Delsarte–Yudin bounds for 118 particles on the sphere S⁵ with the Riesz repulsion 1/r²

N = 118 classical particles lie on the unit sphere in ℝ⁶, and r is the chord between two. The energy E sums 1/r² over all 6903 pairs, and E₀ is its minimum.

Bounds are rounded outwards (lower ones down, upper ones up). Gaps come from the printed bounds, and shares of the gap are rounded so that they add up.

With t = x·y = 1 − r²/2, a pair has f(t) = 1/(2 − 2t). The zonal polynomials of S⁵ are P₁ = t, P₂ = (6t² − 1)/5, P₃ = (8t³ − 3t)/5, P₄ = (80t⁴ − 48t² + 3)/35, P₅ = (24t⁵ − 20t³ + 3t)/7, P₆ = (112t⁶ − 120t⁴ + 30t² − 1)/21, … By the addition theorem, each structure factor S_k = 1 + (1/59) Σ_pairs P_k(t) is a sum of squares. For h = Σ c_k P_k,
E = 6962 c₀ − 59 h(1) + Σ_pairs (f − h) + 59 Σ_(k≥1) c_k S_k,
so E₀ ≥ 6962 c₀ − 59 h(1) if h ≤ f and c₁, c₂, … ≥ 0.

Where should h touch f? The uniform moments are ⟨t^j⟩ = 0, 1/6, 0, 1/16, 0, 1/32, 0, 7/384, … If S₁ to S_m vanished, a particle's 117 partners would have Σ t^j = 118⟨t^j⟩ − 1 = −1, 56/3, −1, 51/8, −1, 43/16, −1, 221/192, … up to j = m. Rule m, the Gauss or Radau quadrature for these sums, puts w partners at each root t of a polynomial. As f's derivatives are nonnegative, its Hermite interpolant there is an h ≤ f. Each has c_k ≥ 0, and proves E₀ ≥ 59 Σ w f. The last column is the rule's own 1 + Σ w P_(m+1)(t), which no real configuration can make negative. All entries are calculated from the unrounded t and w.
m | polynomial | t (w) | f(t) | lower bound | S_(m+1)
1 | 117t + 1 | −0.009 (117) | 0.4958 | 3422 | −22
2 | (t + 1)(348t − 53) | −1 (16.33), 0.152 (100.67) | 0.2500, 0.5898 | 3744 | −24
3 | 333t² + 15t − 53 | −0.422 (56.45), 0.377 (60.55) | 0.3516, 0.8026 | 4038 | −7.7
4 | (t + 1)(424t² − 76t − 53) | −1 (4), −0.275 (66.26), 0.454 (46.73) | 0.2500, 0.3921, 0.9164 | 4118.6 | −7.6
5 | 728t³ + 120t² − 243t − 15 | −0.638 (22.73), −0.061 (61.94), 0.533 (32.33) | 0.3053, 0.4714, 1.072 | 4176.3 | −2.2
6 | (t + 1)(3040t³ − 72t² − 912t + 9) | −1 (1.1), −0.541 (30.05), 0.010 (57.38), 0.555 (28.47) | 0.2500, 0.3245, 0.5050, 1.123 | 4187.44 | −0.43
7 | 1640t⁴ + 1400t³ − 564t² − 420t + 9 | −0.917 (2.15), −0.515 (30.72), 0.021 (56.1), 0.557 (28.02) | 0.2608, 0.3301, 0.5107, 1.129 | 4188.32 | 4.7
At m = 8, the rule has a root outside (−1, 1). Rule 7 has S₉ = 1.9, S₁₀ = −1.7, S₁₁ = 0.68, S₁₂ = 1.6, S₁₃ = 1.2.

For an explicit h of degree 5, round the nodes to −0.6, −0.6, −0.1, −0.1, 0.5, 0.5 (doubled where h is tangent). Calculated unrounded and shown to 5 decimals, f's divided differences are
order 0: 0.3125, 0.3125, 0.45455, 0.45455, 1, 1
order 1: 0.19531, 0.28409, 0.41322, 0.90909, 2
order 2: 0.17756, 0.25826, 0.82645, 1.81818
order 3: 0.16142, 0.51653, 1.65289
order 4: 0.32283, 1.03306
order 5: 0.64566
h = 0.3125 + 0.19531(t + 0.6) + 0.17756(t + 0.6)² + 0.16142(t + 0.6)²(t + 0.1) + 0.32283(t + 0.6)²(t + 0.1)² + 0.64566(t + 0.6)²(t + 0.1)²(t − 0.5)
= 0.49942 + 0.48818t + 0.44163t² + 0.55527t³ + 0.90393t⁴ + 0.64566t⁵
= 0.62952 + 0.81747 P₁ + 0.81999 P₂ + 0.68332 P₃ + 0.39547 P₄ + 0.18832 P₅.
Here f − h = (t + 0.6)²(t + 0.1)²(t − 0.5)² f⁽⁶⁾(ξ)/720 ≥ 0, h(1) = 3.53409 and E₀ ≥ 4174.

Rule 7 violates S₁₀ ≥ 0. Linear programs go further, with h ≤ f proved in interval arithmetic.
degree | k > 7 held at S_k ≈ 0 | nearest shells t (w) with w ≥ 0.01, uncertified | lower bound | next S_k ≤ −0.002 (k ≤ 24) | seconds
10 | 10 | −0.435 (21.22), 0.029 (54.48), 0.558 (27.84) | 4188.54 | S₁₁ = −0.96 | 0.04
11 | 10, 11 | −0.174 (16.69), 0.055 (45.09), 0.559 (27.53) | 4188.81 | – | 0.04

The best of 1000 numerical descents has, numerically, 28 kinds of site, with t from −0.999 to 0.637. Its verified energy gives 4188.81 ≤ E₀ ≤ 4194.46. Random positions average 4602.0, so the correlation energy (the amount that the upper bound saves) is 407.5. Relative to the correlation energy, the gap is 190% at degree 1, 111% at 2, 38% at 3, 19% at 4, 4.5% at 5, 1.7% at 6, 1.5% at 7, 1.5% at 10 and 1.4% at 11.

Of the remaining gap of 5.65, Σ (f − h) supplies 41.9% (all shares are uncertified, and from unrounded values). Here the trial's pairs are assigned to the relaxed optimum's nearest shell in t:
r | partners, relaxed | partners, trial | share of gap
0.939 | 27.5 | 28.41 | 34.6%
1.375 | 45.1 | 46.07 | 4.6%
1.532 | 16.7 | 14.61 | 0.4%
1.766 | 26.6 | 26.98 | 2.2%
1.993 | 1.11 | 0.93 | 0.1%
The S_k supply 58.1%. Forbidding P_k at degree 11 adds the last column to the relative gap. A 0 means zero within the solvers' tolerance.
k | c_k | relaxed S_k | trial S_k | share of gap | loss
1 | 0.858 | 0 | 7.8×10⁻⁷ | under 0.1% | 458%
2 | 0.929 | 0 | 0.00042 | 0.4% | 164%
3 | 0.843 | 0 | 0.0013 | 1.2% | 88%
4 | 0.632 | 0 | 0.0027 | 1.8% | 33%
5 | 0.379 | 0 | 0.028 | 11.2% | 14%
6 | 0.165 | 0 | 0.12 | 20.4% | 2.2%
7 | 0.0372 | 0 | 0.42 | 16.2% | 0.060%
8 | 0 | 5.1 | 4.4 | 0% | 0
9 | 0 | 0.43 | 0.18 | 0% | 0
10 | 0.0106 | 0 | 0.36 | 4.0% | 0.12%
11 | 0.00948 | 0 | 0.29 | 2.9% | 0.066%

No slack term can exceed the gap, so a ground state has every r ≥ 0.32 (by interval bounds on the last f − h; the trial's least is 0.852) and S₁ ≤ 5.65/(59c₁) ≤ 0.12, or |Σx| ≤ 3.8.